⁸²Nb in the p1/2–g9/2 shell model with a contact force, spin 2

⁸²Nb is modelled as three protons and three neutrons outside an inert ⁷⁶Sr core, in the finite basis of the orbits 1p1/2 and 0g9/2 at ε = 0 and 0.9 MeV. They interact only through the contact force −C b³ δ(r₁ − r₂), for oscillator orbitals of length b, with C = 80 MeV. Bound E, the lowest of the 193 levels with spin I = 2 and either parity.

Bounds are rounded outwards (lower ones down, upper ones up). Gaps come from the printed numbers.

Diagonal elements of the interaction V, in MeV:
p1/2–p1/2, J = 0, 1: −1.44, −1.44
p1/2–g9/2, J = 4, 5: −1.02, −0.56 (T = 0) and 0, −0.46 (T = 1)
g9/2–g9/2, J = 0…9: −3.83, −1.97, −0.93, −0.86, −0.48, −0.70, −0.29, −0.76, −0.15, −1.39
Between J = 0 pairs in p1/2, g9/2, V ≈ [−1.44, −1.14; −1.14, −3.83].

Average over all determinants of protons (p1/2)² (g9/2)¹, neutrons (p1/2)² (g9/2)¹. Pair counts times means of the unrounded V, isospin 0 then 1, are 3·(−1.4405) + 3·(−1.4405) for p1/2–p1/2, 2·(−0.7639) + 6·(−0.2546) for p1/2–g9/2 and 0.55·(−1.0441) + 0.45·(−0.4254) for g9/2–g9/2. With Σε = 1.8, this centroid, taken without regard to spin, is −10.66.

H is the sum over 15 pairs of V + (ε₁ + ε₂)/5, whose lowest eigenvalues, with their (J, T), are at least −3.980 (0⁺, 1), −2.128 (1⁺, 0), −1.029 (9⁺, 0) and −0.930 (0⁺, 1). So E ≥ 15·(−3.980) ≥ −59.70. By Yang's bound one pair state holds at most 6·20/(2·24) = 5/2 pairs, so filling the multiplets gives E ≥ (15/2)·(−3.980) + (15/2)·(−2.128) ≥ −45.81.

Minimizing ⟨H⟩ over two-body density matrices that obey necessary conditions gives a lower bound. Coupled to good angular momentum, the matrix has 18 entries, with ⟨I²⟩ = 6 (which fixes the spin only on average). D, Q and G require ⟨O†O⟩ ≥ 0 for O = aa, a†a† and a†a, and T1 and T2 require ⟨O†O + OO†⟩ ≥ 0 for a†a†a† and a†a†a, in blocks labelled by the rank, parity and isospin of O. Where a row's optimum clearly violates a block not yet imposed, one is named.
conditions | blocks, largest size | E ≥ | gap | violated eigenvalue | time
D | 14, 2 | −43.03 | 1613% | G(1⁺, 0): −1.5 | 20 ms
DQ | 28, 2 | −43.03 | 1613% | G(1⁺, 0): −1.5 | 30 ms
DG | 38, 2 | −19.09 | 346% | T2(9/2⁺, 1/2): −0.10 | 30 ms
DQG | 52, 2 | −19.09 | 346% | T2(9/2⁺, 1/2): −0.10 | 50 ms
+T1 | 93, 5 | −19.09 | 346% | T2(9/2⁺, 1/2): −0.10 | 90 ms
+T2 | 140, 16 | −17.42 | 258% | – | 0.2 s
From above, diagonalization in the better parity sector (1,566 states, 0.1 s) gives −12.55. So −17.42 ≤ E ≤ −12.55 MeV, with the lower bound from the +T2 row, whose own certificate isn't printed. Gaps to that upper bound are shares of 1.89 MeV, the trial state's gain below the centroid.

In the trial state, the DQG certificate's squares make up its gap of 6.54 MeV (G 97%, D 3%). Of its 24 G blocks, these matter most. Listed, from unrounded values, are the lowest eigenvalue at the DQ optimum, the MeV lost if the block is dropped, its squares' value in the trial state, and the main transitions in its leading square.
block | eigenvalue | loss | value | transitions
(0⁺, 1) | −0.08 | 5.4 | 1.61 | 87% g9/2→g9/2, 13% p1/2→p1/2
(5⁻, 0) | −0.77 | 2.4 | 0.73 | 67% g9/2→p1/2, 33% p1/2→g9/2
(1⁺, 0) | −1.46 | 1.6 | 0.06 | 56% p1/2→p1/2, 44% g9/2→g9/2
(1⁺, 1) | −0.40 | 1.5 | 1.11 | 83% g9/2→g9/2, 17% p1/2→p1/2
(3⁺, 0) | −0.25 | 0.67 | 0.73 | 100% g9/2→g9/2
(5⁺, 0) | −0.38 | 0.57 | 0.93 | 100% g9/2→g9/2
(7⁺, 0) | −0.40 | 0.28 | 1.16 | 100% g9/2→g9/2
(9⁺, 0) | −0.40 | 0.033 | 0.03 | 100% g9/2→g9/2

The orbits' occupations (uncertified), and the number of pairs in the fullest J = 0 isotriplet:
optimum | p1/2 | g9/2 | pairs
DQ | 1.46 | 4.54 | 9.89
DQG | 1.63 | 4.37 | 2.80
+T1 | 1.63 | 4.37 | 2.82
+T2 | 2.50 | 3.50 | 2.77
diagonalization | 1.91 | 4.09 | 1.87

The lowest level of each of these spins, with the same H, has these two lower bounds and upper bound:
I | DQG | +T2 | E ≤
0 | −19.17 | −17.38 | −15.73
1 | −19.14 | −17.51 | −13.42
2 | −19.09 | −17.42 | −12.55
3 | −19.02 | −17.28 | −12.25
4 | −18.92 | −17.09 | −12.61
5 | −18.79 | −16.86 | −12.50
6 | −18.64 | −16.57 | −11.71
These figures can't order I = 1, 2, 3, 4, 5 or 6 against I = 0. A mixture of the I = 0 and 6 trial states has the same ⟨I²⟩ as I = 2 and an energy of at most −15.15, so no further positivity condition could lift that spin's bound above that energy.